Casimir bounds for Cr₁₄ as a ring of 14 with third-neighbour bonds

All 14 sites are Cr³⁺ (s = 3/2). H = Σ J Sᵢ·Sⱼ over 28 bonds (model values, cm⁻¹):
J = 12 on 1–2, 1–14, 2–3, 3–4, 4–5, 5–6, 6–7, 7–8, 8–9, 9–10, 10–11, 11–12, 12–13, 13–14
J = 8 on 1–4, 1–12, 2–5, 2–13, 3–6, 3–14, 4–7, 5–8, 6–9, 7–10, 8–11, 9–12, 10–13, 11–14
Bound E₀, the lowest of its 2.7×10⁸ energies, by splitting H into solvable pieces.

Bounds, including those in the coupled state's steps, are rounded outwards (lower ones down, upper ones up). Gaps, the slack and its shares come from the printed numbers.

If H is a sum of pieces, E₀ is at least the sum of their lowest eigenvalues. S(A) sums the spins on the sites A, so S(A)² = Σ s(s+1) + 2Σ Sᵢ·Sⱼ. Two such spins of sizes a and b, coupled to c (written a ⊗ b → c), have S(A)·S(B) = [c(c+1) − a(a+1) − b(b+1)]/2. Images are under the 28 symmetries generated by (2 14)(3 13)(4 12)(5 11)(6 10)(7 9) and (1 2 3 4 5 6 7 8 9 10 11 12 13 14).

Minimizing each bond, E₀ ≥ −14×12×(3/2)×(3/2 + 1) − 14×8×(3/2)×(3/2 + 1) = −1050. That would need S₁·S(2,4,12,14) = −4×3.75 = −15, below its minimum −10.5.

A star is a site with some of its neighbours. A linear program shares the couplings among stars:
  4 S₁·S(2,4,12,14) ≥ −4×(3/2)×(6 + 1) = −42 [14 images]
  2 S₁·S(2,14) ≥ −2×(3/2)×(3 + 1) = −12 [14 images]
Pairs in several pieces get their full J: 2×4 + 2×2 = 12 on 1–2; 2×4 = 8 on 1–4 (and pairs equivalent by symmetry). So E₀ ≥ −14×42 − 14×12 = −756. Bicliques such as S(1,3)·S(2,4,14) gain nothing.

Any state's mean energy bounds E₀ from above. A collinear state with 2, 4, 6, 8, 10, 12, 14 down satisfies every bond and gives −14×27 − 14×18 = −630. In a coupled state Sᵢ acts as gᵢS(A) (projection theorem), with g = 1 at first. Joining A to B adds the energy K times the product S(A)·S(B), where K = Σ J gᵢgⱼ over the bonds between them:
  Align S(1,3,11,13) to 6: g = 1/4.
  Align S(2,4,6,8) to 6: g = 1/4.
  S(1,3,11,13) with S₁₄, 6 ⊗ 3/2 → 9/2: product (24.75 − 42 − 3.75)/2 = −10.5, K = 2×12×(1/4) + 2×8×(1/4) = 10, energy −105; g scales by (42 − 10.5)/24.75 = 14/11 and −3/11.
  S(1,3,11,13,14) with S₉, 9/2 ⊗ 3/2 → 6: product (42 − 24.75 − 3.75)/2 = 6.75, K = 0, energy 0; g scales by (24.75 + 6.75)/42 = 3/4 and 1/4.
  S(1,3,9,11,13,14) with S₁₂, 6 ⊗ 3/2 → 9/2: product (24.75 − 42 − 3.75)/2 = −10.5, K = 8×(21/88) + 8×(1/4) + 2×12×(21/88) = 106/11, energy −1113/11; g scales by (42 − 10.5)/24.75 = 14/11 and −3/11.
  S(1,3,9,11,12,13,14) with S₇, 9/2 ⊗ 3/2 → 6: product (42 − 24.75 − 3.75)/2 = 6.75, K = 0, energy 0; g scales by (24.75 + 6.75)/42 = 3/4 and 1/4.
  S(1,3,7,9,11,12,13,14) with S₁₀, 6 ⊗ 3/2 → 9/2: product (24.75 − 42 − 3.75)/2 = −10.5, K = 8×(1/4) + 12×(21/88) + 12×(441/1936) + 8×(441/1936) = 4559/484, energy < −98.903; g scales by (42 − 10.5)/24.75 = 14/11 and −3/11.
  S(1,3,7,9…14) with S₅, 9/2 ⊗ 3/2 → 6: product (42 − 24.75 − 3.75)/2 = 6.75, K = 0, energy 0; g scales by (24.75 + 6.75)/42 = 3/4 and 1/4.
  S(1,3,5,7,9…14) with S(2,4,6,8), 6 ⊗ 6 → 0: product (0 − 42 − 42)/2 = −42, K > 9.24443, energy < −388.266.
So E₀ ≤ −105 − 1113/11 − 98.903 − 388.266 < −693.35, with S = 0.

method | certified E₀ | relative gap to −719.53
28 bonds | ≥ −1050.00 | 46%
+ 154 stars | ≥ −756.00 | 5.1%
+ 42 bicliques | ≥ −756.00 | 5.1%
+ mixtures of S(A)², S(B)², S(A)·S(B) on pairs, ≤ 6 connected sites, stars or bicliques (<0.1 s) | ≥ −756.00 | 5.1%
SDP, ⟨O†O⟩ ≥ 0 for O linear in the spins (7 moments, <0.1 s) | ≥ −1050.01 | 46%
SDP, O quadratic (194 moments, 0.2 s) | ≥ −721.09 | 0.22%
collinear | ≤ −630.00 | 12%
coupled | ≤ −693.35 | 3.6%
matrix-product state (80 multiplets kept, S = 0, 2 s) | ≤ −719.53 | 0

Uncertified ⟨Sᵢ·Sⱼ⟩, averaged over images, in the matrix-product state (coupled state in brackets): −2.67 (−2.48) on 1–2, −2.43 (−2.48) on 1–4. The last split's slack, −719.53 + 756 = 36.47, divides among its pieces by how far their means in that state (from unrounded correlations) exceed their minima:
piece | mean | minimum | share with images
2 S₁·S(2,14) | −10.66 | −12 | 51%
4 S₁·S(2,4,12,14) | −40.73 | −42 | 49%